Ground-space overlaps and the gap of a qubit chain with a matrix-product ground state

On an infinite chain with the states |0⟩, |1⟩, Ω has amplitudes ⋯A(s₁)A(s₂)⋯, where
A(0) = [[0,2,0], [0,0,2], [2,0,0]]
A(1) = [[0,0,2], [−1,0,0], [0,2,0]]
In H = Σhᵢ, each h projects 4 adjacent sites on the kernel of their density matrix in Ω. Bound the bulk gap Δ.

All bounds are rounded outwards (lower ones down, upper ones up). Percentages come from the printed bounds.

The entries of A(s₁)A(s₂)A(s₃)A(s₄) give the 4-site states that occur in Ω:
(1,1): −8|0011⟩ + 4|0101⟩ − 8|0110⟩ − 8|1001⟩ + 16|1010⟩ + 16|1100⟩
(1,2): 16|0000⟩ − 8|0111⟩ + 16|1011⟩ + 16|1101⟩ − 8|1110⟩
(1,3): 16|0001⟩ + 16|0010⟩ − 8|0100⟩ + 16|1000⟩ − 8|1111⟩
(2,1): −8|0001⟩ + 16|0010⟩ + 16|0100⟩ − 8|1000⟩ + 4|1111⟩
(2,2): 16|0011⟩ + 16|0101⟩ − 8|0110⟩ − 8|1001⟩ + 4|1010⟩ − 8|1100⟩
(2,3): 16|0000⟩ − 8|0111⟩ + 4|1011⟩ − 8|1101⟩ − 8|1110⟩
(3,1): 16|0000⟩ − 8|0111⟩ − 8|1011⟩ + 4|1101⟩ − 8|1110⟩
(3,2): 16|0001⟩ − 8|0010⟩ + 16|0100⟩ + 16|1000⟩ − 8|1111⟩
(3,3): −8|0011⟩ + 16|0101⟩ + 16|0110⟩ + 16|1001⟩ + 16|1010⟩ − 8|1100⟩
They span 9 of 16 dimensions. Products of length 4 span all 3×3 matrices and 6 sites have exactly 9 zero-energy states. So on any longer stretch those differ only by their end indices, and Ω is the infinite chain's only one.

Lower bounds. Let εₘ be the least nonzero level of m consecutive terms with open ends. Terms more than 3 apart commute, so their products are ≥ 0, and ‖h‖ ≤ 1. Squaring the block and adding its translates, as Knabe did, then gives Δ ≥ (mεₘ − 3²)/(m − 3), which no length below makes positive. A semidefinite program also finds a γ for which H² − γH splits into positive m-term pieces and positive distant products, so Δ ≥ γ.
m | largest matrix | εₘ ≥ | unknowns in the program | γ | seconds
4 | 43 | 0.2192 | 532 | fails (≈ −0.26) | 0.2
5 | 86 | 0.2323 | 2420 | 0.0425 | 5
6 | 171 | 0.2753 | – | not run | 0.06
7 | 342 | 0.2733 | – | not run | 0.2
8 | 683 | 0.2896 | – | not run | 1

The transfer map E(X) = ΣA(s)XA(s)ᵀ is [[0,4,4], [1,0,4], [4,4,0]] on X₁₁,X₂₂,X₃₃ and [[0,4,−2], [−2,0,4], [4,4,0]] on X₁₂,X₂₃,X₃₁ (likewise transposed). From (x + 4)(x² − 4x − 20)(x³ − 80)² = 0 its top eigenvalue is λ = 2 + 2√6, with left eigenvector L = diag(1, 1.380, 1.380) and right R = diag(1, 0.7247, 1). The next in modulus is 4.309, so the correlation length is 2.12.

Inner products of n-site ground states are entries of Eⁿ, here block by block:
E²: [[20,16,16], [16,20,4], [4,16,32]]; [[−16,−8,16], [16,8,4], [−8,16,8]]
E³: [[80,144,144], [36,80,144], [144,144,80]]; [[80,0,0], [0,80,0], [0,0,80]]
They fix δ = ‖G_XY G_YZ − G_XYZ‖, where G projects on the zero-energy states of adjacent stretches X, Y, Z. Following Fannes, Nachtergaele and Werner, cover the chain by blocks XY of m terms, s = |X| = |Z| sites apart. Each is at least εₘ(1 − G), and those projectors add up to an operator with gap at least 1 − 2δ. Averaging over the s placements gives Δ ≥ (s/m)εₘ(1 − 2δ):
4+3+4 sites: δ ≤ 0.427, Δ ≥ (4/4)·0.2192·0.146 ≥ 0.0320
4+4+4 sites: δ ≤ 0.312, Δ ≥ (4/5)·0.2323·0.376 ≥ 0.0698
5+4+5 sites: δ ≤ 0.287, Δ ≥ (5/6)·0.2753·0.426 ≥ 0.0977
5+5+5 sites: δ ≤ 0.168, Δ ≥ (5/7)·0.2733·0.664 ≥ 0.129
6+5+6 sites: δ ≤ 0.162, Δ ≥ (6/8)·0.2896·0.676 ≥ 0.146
Nachtergaele's martingale method instead sorts an excitation by the leftmost site Z at which it leaves the ground space. If YZ has n sites and m terms, X is infinite and δ√n < 1, then Δ ≥ εₘ(1 − δ√n)²/m:
∞+6+1 sites: δ ≤ 0.135, δ√7 ≤ 0.358, Δ ≥ 0.2192·0.642²/4 ≥ 0.0225
∞+7+1 sites: δ ≤ 0.0936, δ√8 ≤ 0.265, Δ ≥ 0.2323·0.735²/5 ≥ 0.0250
∞+8+1 sites: δ ≤ 0.0626, δ√9 ≤ 0.188, Δ ≥ 0.2753·0.812²/6 ≥ 0.0302
∞+9+1 sites: δ ≤ 0.0326, δ√10 ≤ 0.104, Δ ≥ 0.2733·0.896²/7 ≥ 0.0313
∞+10+1 sites: δ ≤ 0.0229, δ√11 ≤ 0.076, Δ ≥ 0.2896·0.924²/8 ≥ 0.0309

One site has density matrix [[0.598,0], [0,0.402]]. A single mode Σₓe^(ikx)(Oₓ − ⟨O⟩)Ω is orthogonal to Ω, so Δ is at most its energy f/S, where f and S are the Fourier sums over all x of ⟨O₀†HOₓ⟩ and of the connected Cₓ = ⟨O₀†Oₓ⟩. Cₓ and S come from unrounded values. Leaving out each O that repeats a bound:
O | ⟨O⟩ | C₀, C₁, C₂ | f | k | S | Δ ≤
|0⟩⟨0| | 0.598 | 0.240, −0.0211, 0.00721 | 0.556 + 0.0321 cos k + 0.0359 cos 2k − 0.118 cos 3k | 2π/3 | 0.249 | 1.63
|0⟩⟨1| | 0 | 0.402, 0.0378, −0.0756 | 0.573 + 0.116 cos k − 0.0723 cos 2k − 0.00415 cos 3k | 2π/3 | 0.570 | 0.960
|1⟩⟨0| | 0 | 0.598, 0.0378, −0.0756 | 1.09 + 0.136 cos k − 0.00742 cos 2k + 0.0323 cos 3k | 2π/3 | 0.766 | 1.39
Optimizing a plane wave of one tensor that replaces the A's on 1, 2, 3, 4, 5, 6 sites (9, 18, 36, 72, 144, 288 parameters, 0.9 s) gives Δ ≤ 0.387, 0.370, 0.365, 0.332, 0.330, 0.329 at k = π.

So 0.146 ≤ Δ ≤ 0.329, a width of 56% of the upper bound. Overlapping blocks reach 44% of the upper bound, and the martingale method 9.5%.